Exactly solvable pieces for the SU(4) Heisenberg model on the body-centred tetragonal lattice, J = (1/3, 1)

SU(4) spins, each with four colours, sit on the infinite body-centred tetragonal lattice (square layers, each over the squares' centres of the last). Its 3D cell has one site (A), and A(0,0,1) is A shifted by (0,0,1) cells. Each cell's six bonds form two symmetry classes:
class 1, J₁ = 1/3: A–A(0,0,1), A–A(1,−1,0) (in a layer, making sheets)
class 2, J₂ = 1: A–A(1,0,0), A–A(0,1,0), A–A(1,0,1), A–A(0,1,1) (between layers, making a connected net)
H = Σ J Pᵢⱼ counts each bond once, and Pᵢⱼ swaps two sites' colours. Bound the ground-state energy per site, e.

Decimal bounds are rounded outwards (lower ones down, upper ones up). Gaps and percentages come from the printed numbers.

Let pₖ be the mean of ⟨P⟩ over class k. The classes have 2 and 4 bonds per site, so e = (2/3)p₁ + 4p₂. An operator inequality on a small piece, averaged over its symmetry copies, constrains p₁ and p₂ in any state. Minimizing e under such constraints gives a lower bound. A piece's sites are numbered as listed. The sum C of all swaps within a set equals Σ (column − row) over the boxes of its Young diagram, which has at most four rows, and subsets' diagrams combine by the Littlewood–Richardson rule. Diagrams are given by row lengths, in the order of the C terms.

Single bonds allow −1 ≤ p₁, p₂ ≤ 1, so e ≥ −14/3, with the optimum p = (−1, −1).

Stars.
(a) On the eight-arm star {A, A(1,0,0), A(−1,0,0), A(0,1,0), A(0,−1,0), A(1,0,1), A(−1,0,−1), A(0,1,1), A(0,−1,−1)}, P₁₂+P₁₃+P₁₄+P₁₅+P₁₆+P₁₇+P₁₈+P₁₉ = C(1…9) − C(2…9) has minimum −3, at [3,3,2,1] [3,3,2] (C = −3, 0), [4,2,2,1] [4,2,2] (C = −1, 2), [4,3,1,1] [4,3,1] (C = 1, 4) and others, and next −2. Its eight bonds of class 2 give 8p₂ ≥ −3, which the last optimum's −8 violates.
(b) On the twelve-arm star {A, A(1,0,0), A(−1,0,0), A(0,1,0), A(0,−1,0), A(0,0,1), A(0,0,−1), A(1,−1,0), A(−1,1,0), A(1,0,1), A(−1,0,−1), A(0,1,1), A(0,−1,−1)}, P₁₂+P₁₃+P₁₄+P₁₅+P₁₆+P₁₇+P₁₈+P₁₉+P₁,₁₀+P₁,₁₁+P₁,₁₂+P₁,₁₃ = C(1…13) − C(2…13) has minimum −3, at [4³,1] [4³] (C = 3, 6), [5,4,3,1] [5,4,3] (C = 6, 9), [5,5,2,1] [5,5,2] (C = 9, 12) and others, and next −2. Its four class-1 and eight class-2 bonds give 4p₁ + 8p₂ ≥ −3, which the last optimum's −12 violates.
By (a) and (b), e = (1/3)(8p₂) + (1/6)(4p₁ + 8p₂) ≥ −1 − 1/2 = −3/2, now at p = (0, −3/8).

Simplices gain nothing, as p = (0, −3/8) still satisfies the one inequality kept for these pieces: p₁ + 2p₂ ≥ −3, from equal weights on the triangle {A, A(1,0,0), A(0,1,0)}.

Complete multipartite pieces.
(c) On the complete bipartite graph of 2 + 4 sites {A, A(1,0,0), A(0,1,0), A(0,0,−1), A(1,−1,0), A(1,0,1)}, P₁₃+P₁₄+P₁₅+P₁₆+P₂₃+P₂₄+P₂₅+P₂₆ = C(1…6) − C(3…6) − C(1,2) has minimum −4, at [2,2,1,1] [2,2] [1,1] (C = −5, 0, −1), [3,1³] [3,1] [1,1] (C = −3, 2, −1), [2,2,1,1] [2,1,1] [2] (C = −5, −2, 1) and others, and next −3. Its bonds 1–4, 1–5, 2–3, 2–6 (class 1) and 1–3, 1–6, 2–4, 2–5 (class 2) give 4p₁ + 4p₂ ≥ −4, which the last optimum's −3/2 satisfies.
They gain nothing, as p = (0, −3/8) still satisfies all 6 inequalities kept for these pieces. The others aren't listed here.

Pieces with weighted inner bonds gain nothing, as p = (0, −3/8) still satisfies all 67 inequalities kept for these pieces, which aren't listed here.

Trial states give upper bounds.
A group of n sites, antisymmetrized in n colours, has P = −1 inside. Between groups of n and m sites with s colours in common, ⟨P⟩ = s/(nm).
Colour {A, A(1,0,1)} with 1,2 and {A(−1,0,0), A(0,0,1)} with 3,4, and repeat by (1,1,1), (1,0,2) and (1,−1,−1). Then p₁ = (4 × 0 + 4 × 1/2)/8 = 1/4 and p₂ = (2 × (−1) + 12 × 0 + 2 × 1/2)/16 = −1/16, so e ≤ −1/12 < −0.0833.
Colour {A, A(−1,0,0), A(0,−1,0), A(0,0,1)} with 1,2,3,4, and repeat by (1,1,1), (1,0,2) and (1,−1,−1). Then p₁ = (2 × (−1) + 6 × 1/4)/8 = −1/16 and p₂ = (4 × (−1) + 12 × 1/4)/16 = −1/16, so e ≤ −7/24 < −0.2916.
Random colours have e = 7/6, and the second state gains 35/24 on that.

Each row keeps the pieces above it, except in the last column. Gaps run from the exact fractions above to the −7/24 of the second state, relative to that gain.
pieces added | inequalities kept for these pieces (the strongest for each left side) | e ≥ | gap | e ≥ from these and single bonds
single bonds | 4 | −4.6667 | 300% | −4.6667
stars | 7 | −1.5000 | 83% | −1.5000
simplices | 1 | −1.5000 | 83% | −4.6667
complete multipartite pieces | 6 | −1.5000 | 83% | −2.3334
pieces with weighted inner bonds | 67 | −1.5000 | 83% | −2.4048
The last column also rests on:
  8p₂ ≥ −4, from equal weights on the complete bipartite graph of 2 + 4 sites {A, A(0,0,1), A(−1,0,0), A(0,−1,0), A(1,0,1), A(0,1,1)}
  −p₁ + 12p₂ ≥ −7, from weights 2 (1–3, 1–4, 1–5, 2–3, 2–4, 2–5) and −1 (1–2) on the 5-site piece {A, A(0,0,1), A(−1,0,0), A(0,−1,0), A(1,0,1)}
  8p₁ + 16p₂ ≥ −10, from weights 2 (1–2, 1–3, 1–4, 1–5, 1–6, 1–7, 1–8, 1–9) and 1 (2–4, 2–5, 3–4, 3–5, 6–8, 6–9, 7–8, 7–9) on the 9-site piece {A, A(1,0,0), A(0,1,1), A(0,1,0), A(1,0,1), A(−1,0,0), A(0,−1,−1), A(0,−1,0), A(−1,0,−1)}
  for complete multipartite pieces, e = (1/6)(4p₁ + 4p₂) + (5/12)(8p₂) ≥ −2/3 − 5/3 = −7/3
  for pieces with weighted inner bonds, e = (4/21)(−p₁ + 12p₂) + (3/28)(8p₁ + 16p₂) ≥ −4/3 − 15/14 = −101/42
Of the inequalities kept in all rows together, 74 aren't printed above, as no bound in the table needs them.

So −1.5000 ≤ e ≤ −0.2916. The second state leaves slack 5/2 in (a) and 9/4 in (b). Multiplied by 1/3 and 1/6, that is 69% and 31% of the gap of 29/24. With e ≤ −7/24, single bonds and the lettered inequalities force p₁ ≥ −0.907; −0.375 ≤ p₂ ≤ 0.079.

Varying J₁ alone also uses:
  4p₁ ≥ −3, from equal weights on the four-arm star {A, A(0,0,1), A(0,0,−1), A(1,−1,0), A(−1,1,0)}
The bound is then a broken line:
J₁ | optimal p | e ≥
0 to 1 | (0, −3/8) | −3/2
1 to 2 | (−3/4, 0) | −(3/2)J₁